A quantum dot of 16 unit cubes in three layers

Layer 1:
· · A · ·
· B · · ·
· C · · ·
· · · · ·

Layer 2:
· D E F G
· H I · ·
J K L · ·
M · · · ·

Layer 3:
· · N O ·
· · P · ·
· · · · ·
· · · · ·

Layers are stacked along z, with x to the right and y up the page. Bound the lowest eigenvalue λ of the continuum −∇² in the union of A to P, with ψ = 0 on its surface. How is the kinetic energy shared between the directions?

Bounds, including the ranges in percent, are rounded outwards (lower ones down, upper ones up). Gaps and those ranges come from the printed bounds.

Enlarging the dot lowers λ, so the enclosing 5×4×3 box gives λ ≥ π²(1/25 + 1/16 + 1/9) ≥ 2.108. The ball of the same volume 16, with a radius just under 1.5632, lies lower too (Faber–Krahn), so λ ≥ π²/1.5632² ≥ 4.038. Along a wall-to-wall chord of length ℓ, the kinetic energy is at least π²/ℓ² per unit probability. Summed over the axis-parallel chords through a point, 1/ℓ² is 1/16 + 1/9 + 1/9 = 41/144 in E; 1/9 + 1/9 + 1/4 = 17/36 in K; 1/9 + 1/4 + 1/4 = 11/18 in H, I and N; 1/16 + 1/9 + 1 = 169/144 in D; 1/9 + 1/9 + 1 = 11/9 in L; 1/16 + 1/4 + 1 = 21/16 in F; and no less in A, B, C, G, J, M, O and P. So λ ≥ 41π²/144 ≥ 2.810.

A plane section, which costs at least its own lowest level (certified separately), can replace two of the chords. Each cube then pays for its section and for the chord normal to it.

normal | sections and their lower bounds | a cheapest cube | λ ≥
x | AEILNP 4.47; BCDHK 4.69; FO, JM 12.33; G 19.73 | E: 4.47 + π²/16 | 5.08
y | ADEFGNO 4.14; CJKL 8.10; BHIP 8.58; M 19.73 | D: 4.14 + π²/9 | 5.23
z | DEFGHIJKLM 3.39; NOP 9.58; BC 12.33; A 19.73 | E: 3.39 + π²/9 | 4.48

The inscribed 2×3×1 box DEHIKL gives λ ≤ 49π²/36 ≤ 13.44. A better trial state mixes the normalized ground states of four boxes, each extended by zero: u₁ on DEHIKL (2×3×1, level 13.44), u₂ on BCHK (1×2×2, level 14.81), u₃ on EFNO (2×1×2, level 14.81) and u₄ on EINP (1×2×2, level 14.81). Where they overlap, (∫uᵢuⱼ, ∫∇uᵢ·∇uⱼ) is (0.291, 1.77) for u₁u₂ and u₁u₄; (0.0684, 0.0751) for u₁u₃; (0.360, 2.67) for u₃u₄. These are rounded to the safe side, and ψ = 10u₁ + 5u₂ + 5u₃ + 7u₄ has ∫ψ² ≥ 300.88 and ∫|∇ψ|² ≤ 3429.4, so λ ≤ 11.40.

Hersch's method gives each shared face its own number p, and adds p∫ψ² over that face to the energy on one side and −p∫ψ² on the other, which changes nothing in total. Each cube then separates into intervals with these Robin coefficients at their ends (∞ at walls), and λ is at least the lowest cube's level. The table gives each interval's two coefficients and its ground state, with rounded constants and coordinates measured within the cube, and adds up the exact levels, each rounded down.

cube | x ends: ground state | y | z | level ≥
A | (∞, ∞): sin(πx) | (∞, ∞): sin(πy) | (∞, −3.3): sinh(3.29z) | 9.86 + 9.86 − 10.83 = 8.89
B | (∞, ∞): sin(πx) | (0.7, ∞): sin(1.92(1−y)) | (∞, −2.3): sinh(2.25z) | 9.86 + 3.68 − 5.06 = 8.48
C | (∞, ∞): sin(πx) | (∞, −0.7): sin(0.921y) | (∞, −1.6): sinh(1.43z) | 9.86 + 0.84 − 2.04 = 8.66
D | (∞, −1.5): sinh(1.29x) | (−0.9, ∞): sin(0.542(1−y)) | (∞, ∞): sin(πz) | −1.66 + 0.29 + 9.86 = 8.49
E | (1.5, 2.1): cos(1.65x − 0.74) | (0.4, ∞): sin(1.79(1−y)) | (3.3, 0.9): sin(1.62z + 0.46) | 2.70 + 3.20 + 2.62 = 8.52
F | (−2.1, 3.3): sinh(2.09(1−x) + 0.74) | (∞, ∞): sin(πy) | (∞, 0.3): sin(1.74z) | −4.35 + 9.86 + 3.03 = 8.54
G | (−3.3, ∞): sinh(3.29(1−x)) | (∞, ∞): sin(πy) | (∞, ∞): sin(πz) | −10.83 + 9.86 + 9.86 = 8.89
H | (∞, −0.3): sin(1.35x) | (0.5, 0.9): cos(1.11y − 0.42) | (2.3, ∞): sin(2.35(1−z)) | 1.82 + 1.22 + 5.50 = 8.54
I | (0.3, ∞): sin(1.74(1−x)) | (1.5, −0.4): sin(0.603y + 0.38) | (∞, 1.8): sin(2.25z) | 3.03 + 0.36 + 5.04 = 8.43
J | (∞, −2.7): sinh(2.67x) | (3.3, ∞): sin(2.49(1−y)) | (∞, ∞): sin(πz) | −7.16 + 6.22 + 9.86 = 8.92
K | (2.7, 0.9): sin(1.57x + 0.53) | (∞, −0.5): sin(1.17y) | (1.6, ∞): sin(2.20(1−z)) | 2.45 + 1.35 + 4.83 = 8.63
L | (−0.9, ∞): sin(0.542(1−x)) | (∞, −1.5): sinh(1.29y) | (∞, ∞): sin(πz) | 0.29 − 1.66 + 9.86 = 8.49
M | (∞, ∞): sin(πx) | (∞, −3.3): sinh(3.29y) | (∞, ∞): sin(πz) | 9.86 − 10.83 + 9.86 = 8.89
N | (∞, 1.9): sin(2.27x) | (0.4, ∞): sin(1.79(1−y)) | (−0.9, ∞): sin(0.542(1−z)) | 5.14 + 3.20 + 0.29 = 8.63
O | (−1.9, ∞): sinh(1.80(1−x)) | (∞, ∞): sin(πy) | (−0.3, ∞): sin(1.35(1−z)) | −3.24 + 9.86 + 1.82 = 8.44
P | (∞, ∞): sin(πx) | (∞, −0.4): sin(1.26y) | (−1.8, ∞): sinh(1.68(1−z)) | 9.86 + 1.59 − 2.82 = 8.63

Hence λ ≥ 8.43, set by I, which beats the planes' 5.23. Subdividing tightens this. Each row below uses the optimal p on its grid for the lower bound, and Rayleigh–Ritz with piecewise triquadratic functions for the upper one. Graded parts grow as 1:3:5 from both ends.

parts per side | numbers p | functions | lower | upper | gap/upper | time
1 | 20 | 41 | 8.54 | 10.29 | 17% | 10 ms
2 equal | 272 | 627 | 9.06 | 10.08 | 10% | 50 ms
4 equal | 2624 | 6503 | 9.49 | 9.98 | 4.9% | 0.8 s
4 graded | 2624 | 6503 | 9.60 | 9.95 | 3.5% | 0.8 s
6 graded | 9360 | 23771 | 9.75 | 9.93 | 1.8% | 6.7 s

Let T be the ground state's kinetic energy along one axis. Multiplying that term by t is the same as dividing lengths along the axis by √t, and the new level is at most 9.93 + (t − 1)T.

axis | t | lower | upper | hence
x | 0.64 | 8.25 | 8.54 | T ≤ 4.67
x | 1.44 | 10.93 | 11.30 | T ≥ 2.27
y | 0.64 | 8.50 | 8.78 | T ≤ 3.98
y | 1.44 | 10.45 | 10.81 | T ≥ 1.18
z | 0.64 | 7.93 | 8.18 | T ≤ 5.56
z | 1.44 | 11.08 | 11.46 | T ≥ 2.61

With 9.75 ≤ λ ≤ 9.93, T is 22% to 48% of λ along x (the best trial state has 34.8%), 11% to 41% of λ along y (the best trial state has 23.6%) and 26% to 58% of λ along z (the best trial state has 41.6%).